Sturmian bounds for H₇⁶⁺ as a piece of the simple cubic lattice

Nuclei 1–7, each of charge 1, are fixed at (0,0,1), (0,1,1), (1,1,0), (1,1,1), (1,1,2), (2,1,1) and (2,2,1), in units of 3. An electron in ℝ³, at distances r₁, …, r₇ from them, has H = −½Δ − 1/r₁ − … − 1/r₇ in atomic units. We enclose its ground energy E.

Bounds are rounded outwards (lower ones down, upper ones up), and the ratios Mv/v up for E's lower bound and down for its upper one. Gaps and percentages of −E come from the printed bounds.

The point group C₂h makes the sites within {1,7}, {2,6} and {3,5} equivalent. The table gives the distances Rᵢⱼ, the potential of the other charges Zⱼ, and ⟨H⟩ (rounded up) in each nucleus's own 1s orbital. Distances, overlaps and matrices are shown rounded, but used unrounded.
site | to 1 | to 2 | to 3 | to 4 | to 5 | to 6 | to 7 | Σ Zⱼ/Rᵢⱼ | 1s energy
1 | 0 | 3 | 5.20 | 4.24 | 5.20 | 6.71 | 8.49 | 1.22 | −1.71
2 | 3 | 0 | 4.24 | 3 | 4.24 | 6 | 6.71 | 1.45 | −1.94
3 | 5.20 | 4.24 | 0 | 3 | 6 | 4.24 | 5.20 | 1.36 | −1.85
4 | 4.24 | 3 | 3 | 0 | 3 | 3 | 4.24 | 1.80 | −2.29
Site 4 gives E ≤ −2.29, and merging all 7 units of charge gives E ≥ −24.5.

In the inner product of −½Δ + k²/2, k/rᵢ = Σₙ Pᵢₙ/n, where Pᵢₙ projects on the n² Sturmians of shell n about site i (hydrogen orbitals, all with exponent k). So H ≥ −k²/2 exactly when K = Σ ZᵢPᵢₙ/n is at most k (Birman–Schwinger). Past shell N, replacing 1/n by 1/(N+1) raises K and gives a lower bound on E, while replacing it by 0 gives an upper bound. As Σₙ Pᵢₙ = 1, either leaves a finite matrix.

For N = 1, K ≤ 3.5 + ½Σ ZᵢPᵢ₁, and that sum's nonzero eigenvalues are those of Mᵢⱼ = S(Rᵢⱼ)Zⱼ, with the overlap S(R) = (1+kR)e^(−kR). For a positive v, the top one lies between the least and greatest (Mv)ᵢ/vᵢ (Collatz–Wielandt). At k = 4.1, S(3) = 6.1×10⁻⁵ and the rest are under 0.0005. With v = 1 the greatest ratio is 1.001. So K ≤ 3.5 + 1.001/2 ≤ 4.1, and E ≥ −8.405.
For the upper bound, K ≥ Σ ZᵢPᵢ₁. At k = 1.25, S(3) = 0.112, S(4.24) = 0.031, S(5.20) = 0.011, S(6) = 0.0047, S(6.71) = 0.0021 and the rest are under 0.0005. Here are M, with its columns summed over equivalent sites, and a v:
M | 1,7 | 2,6 | 3,5 | 4 | v | Mv/v
1 | 1.000 | 0.114 | 0.023 | 0.031 | 2 | 1.256
2 | 0.114 | 1.005 | 0.063 | 0.112 | 3 | 1.271
3 | 0.023 | 0.063 | 1.005 | 0.112 | 2 | 1.344
4 | 0.063 | 0.223 | 0.223 | 1 | 4 | 1.310
So K reaches 1.256 ≥ 1.25, and E ≤ −0.78125.

More shells, with k tuned, give these bounds in interval arithmetic. Only functions invariant under C₂h are needed, as the ground state is positive.
N | functions | tail 7/(N+1) | lower | upper | gap/(−E) | time
1 | 4 | 7/2 | −8.01 | −0.81 | 311% | 50 ms
2 | 13 | 7/3 | −4.51 | −1.11 | 147% | 50 ms
3 | 34 | 7/4 | −3.17 | −1.47 | 73% | 60 ms
4 | 66 | 7/5 | −2.61 | −1.80 | 35% | 50 ms
6 | 187 | 1 | −2.37 | −2.21 | 6.9% | 0.1 s
8 | 404 | 7/9 | −2.339 | −2.295 | 1.9% | 0.3 s
12 | 1238 | 7/13 | −2.327 | −2.314 | 0.56% | 2.6 s
14 | 1911 | 7/15 | −2.3245 | −2.3170 | 0.32% | 8.3 s
From N = 8 to 14 the gap falls like N^−3.2. The upper bound passes site 4's −2.29 by N = 8. An uncertified Ritz calculation in 301 Gaussians gives −2.3215.

A cut only misprices the weight beyond it. Here, uncertified, are the N = 14 trial state's weights ⟨Pᵢₙ⟩ in percent, the Gaussians' ⟨1/rᵢ⟩ = −∂E/∂Zᵢ, and the same derivative of the N = 2 lower bound.
site | n=1 | 2 | 3 | 4 | 5 | 6 | 7 | 8 | n>8 | ⟨1/rᵢ⟩ | at N=2
1 | 0.2 | 0.8 | 3.8 | 12.1 | 24.0 | 28.1 | 17.7 | 5.8 | 7.5 | 0.238 | 1.07
2 | 3.1 | 6.8 | 16.6 | 29.0 | 26.7 | 10.7 | 2.5 | 1.2 | 3.4 | 0.356 | 1.30
3 | 1.9 | 5.5 | 16.4 | 31.1 | 28.5 | 10.1 | 2.1 | 1.1 | 3.3 | 0.340 | 1.18
4 | 52.1 | 31.4 | 10.8 | 3.4 | 1.5 | 0.3 | 0.2 | <0.1 | 0.3 | 0.960 | 1.85
So ⟨−½Δ⟩ ≈ −2.322 + 2×0.238 + 2×0.356 + 2×0.340 + 0.960 ≈ 0.51. Cutting only some sites from 8 shells to 2 drops the lower bound from −2.339 to −2.862 for {1,7} (23% of −E), −2.694 for {3,5} (15%), −2.684 for {2,6} (15%) and −2.357 for {4} (0.78%).

Taking one nucleus away, with the others fixed, releases its repulsion less the rise in E:
removed | N | new E | repulsion lost | net energy released
1 | 9 | [−2.102, −2.079] | [1.2208, 1.2209] | [0.975, 1.006]
2 | 9 | [−2.026, −1.998] | [1.4538, 1.4539] | [1.127, 1.163]
3 | 9 | [−2.024, −1.997] | [1.3563, 1.3564] | [1.028, 1.064]
4 | 12 | [−1.724, −1.707] | [1.8047, 1.8048] | [1.187, 1.212]
Losing nucleus 4 provably releases most among these.